Ground-state bootstrap of a double well coupled to three harmonic modes

On the whole of ℝ⁴, with ħ = 1, H = ½(p_x² + p_y² + p_z² + p_w²) + V and
  V = 0.25(x² − 1)² + 0.5y² + x²y² + 3(z − x/2)² + 2(w − z)².
Bound the ground energy E₀ on both sides.

Bounds, including derived ones, are rounded outwards (lower ones down, upper ones up). Widths, growth factors and percentages come from the printed numbers, and keep two significant digits.

Expanded, V = 0.25x⁴ + x²y² + 0.25x² − 3xz + 0.5y² + 5z² − 4zw + 2w² + 0.25. The ground state is invariant under y → −y and (x, z, w) → (−x, −z, −w). The partial derivatives of V are
  V_x = x³ + 2xy² + 0.5x − 3z
  V_y = 2x²y + y
  V_z = −3x + 10z − 4w
  V_w = −4z + 4w
Stationarity, ⟨[H, O]⟩ = 0, gives
  O = xp_x: ⟨p_x²⟩ = ⟨x⁴⟩ + 2⟨x²y²⟩ + 0.5⟨x²⟩ − 3⟨xz⟩
  O = yp_y: ⟨p_y²⟩ = 2⟨x²y²⟩ + ⟨y²⟩
  O = zp_z: ⟨p_z²⟩ = −3⟨xz⟩ + 10⟨z²⟩ − 4⟨zw⟩
  O = wp_w: ⟨p_w²⟩ = −4⟨zw⟩ + 4⟨w²⟩
  O = xp_z − zp_x: −⟨x³z⟩ − 2⟨xy²z⟩ − 3⟨x²⟩ + 9.5⟨xz⟩ − 4⟨xw⟩ + 3⟨z²⟩ = 0
  O = xp_w − wp_x: −⟨x³w⟩ − 2⟨xy²w⟩ − 4⟨xz⟩ + 3.5⟨xw⟩ + 3⟨zw⟩ = 0
So E₀ = ⟨ε⟩, with ε = 0.75x⁴ + 3x²y² + 0.5x² − 6xz + y² + 10z² − 8zw + 4w² + 0.25.

Every state has ⟨O†O⟩ ≥ 0, and the ground state also has ⟨O†[H, O]⟩ ≥ 0, as O cannot lower its energy. For O = ∂_x + W, with a polynomial W, these are ⟨P⟩ ≥ 0 and ⟨N⟩ ≥ 0, where
  P = xV_x + W² − W_x, N = ½V_xx − 2WV_x + 0.5|∇W|², and likewise in the other variables.

From below:
  O = ∂_x + 0.9x − 0.8z − 0.3w: P₁ = x⁴ + 2x²y² + 1.31x² − 4.44xz − 0.54xw + 0.64z² + 0.48zw + 0.09w² − 0.9
  O = ∂_y + y: P₂ = 2x²y² + 2y² − 1
  O = ∂_z − 0.8x + 2.8z − 0.9w: P₃ = 0.64x² − 7.48xz + 1.44xw + 17.84z² − 9.04zw + 0.81w² − 2.8
  O = ∂_w − 0.3x − 0.9z + 1.7w: P₄ = 0.09x² + 0.54xz − 1.02xw + 0.81z² − 7.06zw + 6.89w² − 1.7
  ε − 0.5P₁ − 0.5P₂ − 0.5P₃ − 0.5P₄ = 0.25x⁴ + x²y² − 0.52x² − 0.31xz + 0.06xw + 0.355z² − 0.19zw + 0.105w² + 3.45
This equals 3.08 + x²y² + Σ vᵀGv, where the positive pivots of G's Gaussian elimination show that it is a sum of squares:
  v = (x², 1), G = [0.25, −0.295; −0.295, 0.37], pivots ≈ 0.25, 0.022
  v = (w, z, x), G = [0.105, −0.095, 0.03; −0.095, 0.355, −0.155; 0.03, −0.155, 0.07], pivots ≈ 0.11, 0.27, 6.7×10⁻⁴
Hence E₀ ≥ 3.08.

Give weight 1 to x and y and weight 2 to z, w and each momentum. Both conditions, for all O up to a total weight, and stationarity, for products of two such O, form a semidefinite program in the moments. Its least and greatest ⟨H⟩ bound E₀, and its duals are checked exactly. The width between the bounds is relative to the zero-point energy, E₀ − min V ≈ 3.68.

constraints | free moments | lower | upper | width | seconds
⟨V⟩ with position moments only | 10 | 0 | none | — | 0.07
weight 2, without ⟨O†[H, O]⟩ ≥ 0 | 9 | 3.20 | none | — | 0.1
weight 2 (12 operators) | 9 | 3.20 | 4.35 | 0.31 | 0.2
weight 3 (28 operators) | 36 | 3.6695 | 3.734 | 0.018 | 0.3
weight 4 (72 operators) | 77 | 3.676607 | 3.67678 | 4.7×10⁻⁵ | 3
weight 5 (144 operators) | 226 | 3.67663920 | 3.67663974 | 1.5×10⁻⁷ | 46

Trial states give E₀ ≤ 4.016 (Hartree product) and E₀ ≤ 3.67663951 (15 oscillator states a variable). The bootstrap's upper bound passes the first at weight 3.

With constraints left out at weight 4, each bound's distance from the opposite end of the best interval, [3.67663920, 3.67663951], grows by the factor in brackets:

restriction | lower | upper
momenta appear in no product | 3.664 (×390) | 4.14 (×3300)
⟨O†O⟩ only without momenta | 2.81 (×27000) | 3.762 (×610)
⟨O†[H, O]⟩ ≥ 0 only to weight 3, stationarity kept | 3.6695 (×220) | 3.734 (×410)
⟨O†O⟩ only to weight 3 | 3.67619 (×14) | 3.6810 (×31)
no O of weight 4 acts on y | 3.6754 (×38) | 3.689 (×88)

The same constraints bound other means. The further columns are uncertified.

mean of | certified at weight 4 | a loose optimum at weight 2, without ⟨O†[H, O]⟩ ≥ 0 | Hartree product state
x² | [0.48748, 0.48796] | 1.14 | 0.34
y² | [0.37517, 0.37557] | 0.50 | 0.39
z² | [0.25466, 0.25478] | 0.40 | 0.16
w² | [0.36792, 0.36804] | 0.51 | 0.25
x²y² | [0.15257, 0.15288] | 0 within 10⁻⁴ | 0.13
zw | [0.14486, 0.14497] | 0.29 | 0 within 10⁻⁴
y²w² | [0.13462, 0.13470] | not fixed | 0.097
x⁴ | [0.63764, 0.63841] | 1.31 | 0.32
p_x² | [0.69279, 0.69294] | 0.45 | 0.75

O = x + 0.55z + 0.63w − 0.05x³ − 0.08xy² has zero mean, ⟨O[H, O]⟩ ≤ 0.759 and ⟨O²⟩ ≥ 1.0528, so E₁ − E₀ ≤ 0.721 (diagonalization gives 0.719). A Gaussian with variances 0.33, 0.39, 0.16 and 0.25 gives E₀ ≤ 4.019, above the best upper bound by 9.3% of the zero-point energy. The harmonic approximation min V + ½Σω, with min V ≈ 0 and ω ≈ 1.01, 1.73, 1.92, 3.58, gives 4.12, which is provably too high.